The best order of 6 unequal inverse-square repellers on a ring

6 classical particles move on a circle of radius 1: 3 of kind A (charge q = 1), 1 of kind B (charge q = 4) and 2 of kind C (charge q = 9). A pair at chord distance r adds qq′/r². Find the order in the ground state, and enclose its energy E₀.

Bounds, including the cost of other orders, are rounded outwards (lower ones down, upper ones up), and the closest rival's energy down and its slack up. Percentages come from the printed bounds.

Clusters first. Each pair is best off diametrically opposite, which gives AA 3 × 0.25, AB 3 × 1, AC 6 × 2.25, BC 2 × 9, CC 1 × 20.25. So E₀ ≥ 55.5. The sum of a triple's three such pair energies has the minimum (certified as below) AAA 1.000 (×1), AAB 2.843 (×3), AAC 5.693 (×6), ABC 14.605 (×6), ACC 28.540 (×3), BCC 49.736 (×1). Each pair lies in 4 triples, and dividing the total by 4 gives E₀ ≥ 66.66. The 15 clusters of 4, divided by 6, give 77.16. The 6 clusters of 5, divided by 4, give 88.21.

In a fixed cyclic order a pair's angle θ stays between 0 and 2π, and with r = 2 sin(θ/2) its energy has a second derivative of at least (1/8)qq′. Under shifts δ with Σqδ = 0, the pairs' Taylor terms ½ × (1/8)qq′(δ − δ′)² add up to (25/16)Σqδ², as Σq = 25. So trial angles with net torques G (per radian) bound their whole order by E ≥ E_trial − Σ (4/25)G²/q. Take ABACAC at 0, 49.5, 99.1, 162.9, 229.5, 296.2 degrees. For each later particle, a row gives the distance, the pair energy and the torque on that particle, each calculated from the angles.
A₁ | 0.837, 5.7053, 12.376 | 1.522, 0.4317, 0.368 | 1.978, 2.3009, 0.346 | 1.816, 0.3031, −0.14 | 1.057, 8.0574, −12.945
B₂ | 0.839, 5.6838, 12.301 | 1.672, 12.8834, 8.463 | 2, 1, 0 | 1.671, 12.8982, −8.489
A₃ | 1.057, 8.0574, 12.945 | 1.816, 0.3034, 0.14 | 1.978, 2.3009, −0.346
C₄ | 1.098, 7.4645, 11.364 | 1.836, 24.0239, 10.371
A₅ | 1.1, 7.4447, 11.312
particle | G | slack
A₁ | −0.005 | 4.0×10⁻⁶
B₂ | 0.101 | 0.00041
A₃ | −0.07 | 0.00078
C₄ | 0.019 | 6.4×10⁻⁶
A₅ | 0.052 | 0.00043
C₆ | −0.097 | 0.00017
The rows' pair energies sum to 16.7984 + 32.4654 + 10.6617 + 31.4884 + 7.4447. The minimum for ABACAC is therefore in [98.8567, 98.8586].

trial for ABACAC | lower | upper | gap/E₀
equal spacing | 74 | 102 | 28%
equilibrium rounded to 5° | 98.56 | 98.95 | 0.39%
equilibrium rounded to 1° | 98.72 | 98.87 | 0.15%
equilibrium rounded to 0.1° | 98.8567 | 98.8586 | 0.0019%
Measured from the final upper bound, the cluster bounds leave 44%, 33%, 22% and 11%.

The closest rival, AACABC, taken at 0, 33, 96, 160, 210, 297, has the torques −0.44, 0.5, −0.133, −0.007, 0.04, 0.04, so it can't go below its energy less its slack, 99.318 − 0.072 = 99.246. Certifying all 6 orders (up to rotation and reflection) at their equilibria, in interval arithmetic, took under 0.01 s.
rank | order | spacings, each to the nearest degree | E, at least
1 | ABACAC | 50, 50, 64, 67, 67, 64 | 98.8584
2 | AACABC | 33, 63, 64, 50, 87, 63 | 99.317
3 | AABCAC | 32, 47, 86, 66, 66, 62 | 99.852
4 | AAACBC | 31, 31, 61, 88, 88, 61 | 100.65
5 | AABACC | 32, 47, 49, 63, 108, 61 | 100.96
6 | AAABCC | 31, 30, 46, 85, 108, 60 | 102.40
The first equilibrium's energy is at most 98.8585. So 98.8584 ≤ E₀ ≤ 98.8585, and the ground state is ABACAC. Any inequivalent order costs at least 0.45 more, about 0.46% of E₀.